Coupled CH₃ tops in acetone oxime

In acetone oxime (SMILES CC(C)=NO), with the dihedral C–N–O–H near 180°, top 1 is a CH₃ on C and top 2 a CH₃ on C, with top 1 nearer to the O atom. Let φᵢ be top i's angle from the potential's minimum, right-handed about the bond that points out to it. With pᵢ = −i∂/∂φᵢ, yᵢ = 1 − cos 3φᵢ and sᵢ = sin 3φᵢ, the model on the torus is, in cm⁻¹,

H = 5.4p₁² + 5.52p₂² − 0.16p₁p₂ + 60y₁ + 471y₂ − 47y₁y₂ + 39s₁s₂.

The potential was fitted to MP2/def2-TZVP energies of relaxed structures (rms error 8 cm⁻¹), and the kinetic terms come from the moments of inertia; the rounded numbers define H. Each pᵢ is conserved modulo 3. Let E(σ₁,σ₂) be the lowest level with pᵢ ≡ σᵢ, and bound E(0,0), E(1,0), E(0,1), E(1,1) and E(1,−1) well enough to order them. All claims are about this model, not about experiment.

Bounds, including derived ones and the separated tops' levels, are rounded outwards (lower ones down, upper ones up), unless marked ≈. The percentage comes from the printed numbers.

First separate the tops, using −0.16p₁p₂ ≥ −0.08(p₁² + p₂²), −47y₁y₂ ≥ −23.5(y₁² + y₂²) and 39s₁s₂ ≥ −19.5(s₁² + s₂²), with y² = 2y − s². Then H ≥ h₁ + h₂, with h₁ = 5.32p₁² + 13y₁ + 4s₁² and h₂ = 5.44p₂² + 424y₂ + 4s₂². Plane waves with a bounded tail give their two lowest levels from below: h₁ has 13.226 and 63.352 for σ = 0, and 17.419 and 38.256 for σ = ±1; h₂ has 99.515 and 291.43 for σ = 0, and 99.515 and 291.424 for σ = ±1. The sum of the two tops' lowest levels bounds a sector's lowest level. The smaller sum with one top excited, β, bounds its next level.

sector | separable bound | β
(0,0) | 112.741 | 162.867
(1,0) | 116.934 | 137.771
(0,1) | 112.741 | 162.867
(1,1) | 116.934 | 137.771
(1,−1) | 116.934 | 137.771

Against the upper bound E(0,0) ≤ 136.855438 found below, this is 24.1 too low (18% of E(0,0), in 400 ms), whereas the product state closest to the last Ritz vector below gives E(0,0) ≤ 137.40, 0.54 higher. Switching on one coupling at a time (uncertified), −0.16p₁p₂ moves the level by −0.0022 and leaves a slack of 0.95; −47y₁y₂ moves the level by −1.9 and leaves a slack of 11; 39s₁s₂ moves the level by −0.41 and leaves a slack of 11.

In waves with pᵢ = σᵢ + 3kᵢ, the diagonal is the kinetic energy plus 484, and the elements for a step in (p₁, p₂) are −6.5 for ±(3, 0), −212 for ±(0, 3), −21.5 for ±(3, 3) and −2 for ±(3, −3). Keep |kᵢ| ≤ M. The Ritz vector's mean and variance, evaluated exactly, go into Temple's inequality with β. In the table it first beats the separable bound at M = 3, where it is 137.28 − 445.15/(162.867 − 137.28) ≈ 119.9 for E(0,0). Differences between sectors are taken before the levels' bounds are rounded.

M | E(0,0) | E(1,0) − E(0,0) | E(0,1) − E(0,0) | E(1,1) − E(1,−1) | time
1 | no bound | no bound | no bound | no bound | –
2 | [−85, 144] | no bound | [−275, 230] | no bound | 20 ms
3 | [119, 138] | no bound | [−24, 18] | no bound | 30 ms
4 | [136.09, 136.87] | [−1115, 2] | [−1.3, 0.8] | [−5077, 5088] | 50 ms
5 | [136.838, 136.856] | [−14, 1] | [−0.034, 0.018] | [−30, 30] | 70 ms
6 | [136.85524, 136.85544] | [0.71, 0.89] | [−0.00041, 0.00028] | [−0.41, 0.41] | 100 ms
7 | [136.855436, 136.855438] | [0.8829, 0.8841] | [7.49×10⁻⁵, 8.02×10⁻⁵] | [−0.0034, 0.0033] | 100 ms
8 | [136.855437, 136.855438] | [0.88407, 0.88409] | [7.8764×10⁻⁵, 7.8790×10⁻⁵] | [−1.8×10⁻⁵, 1.6×10⁻⁵] | 200 ms
9 | [136.855437, 136.855438] | [0.88408, 0.88409] | [7.8783×10⁻⁵, 7.8784×10⁻⁵] | [−1.16×10⁻⁶, −1.04×10⁻⁶] | 400 ms

The sign of E(1,0) − E(0,0) is fixed at M = 6, the sign of E(0,1) − E(0,0) is fixed at M = 7 and the sign of E(1,1) − E(1,−1) is fixed at M = 9. The last row's bounds also put E(1,0) − E(0,1) in [0.88400, 0.88401] and E(1,1) − E(1,0) in [7.4554×10⁻⁵, 7.4620×10⁻⁵], so the order in acetone oxime is E(0,0) < E(0,1) < E(1,0) < E(1,1) < E(1,−1). The splitting E(1,0) − E(0,0) is 26.504 to 26.505 GHz. For independent tops the splittings would add; here the mean of E(1,±1) departs from that by an amount in [−3.68×10⁻⁶, −3.61×10⁻⁶]. Alone, and uncertified, −0.16p₁p₂ would make E(1,1) − E(1,−1) equal to −1.6×10⁻⁷, and 39s₁s₂ to −1.1×10⁻⁹.

Gaps and ratios use the printed bounds unless stated. Intermediate decimals and uncertified values are each rounded from full precision. The conclusions use the row M = 9.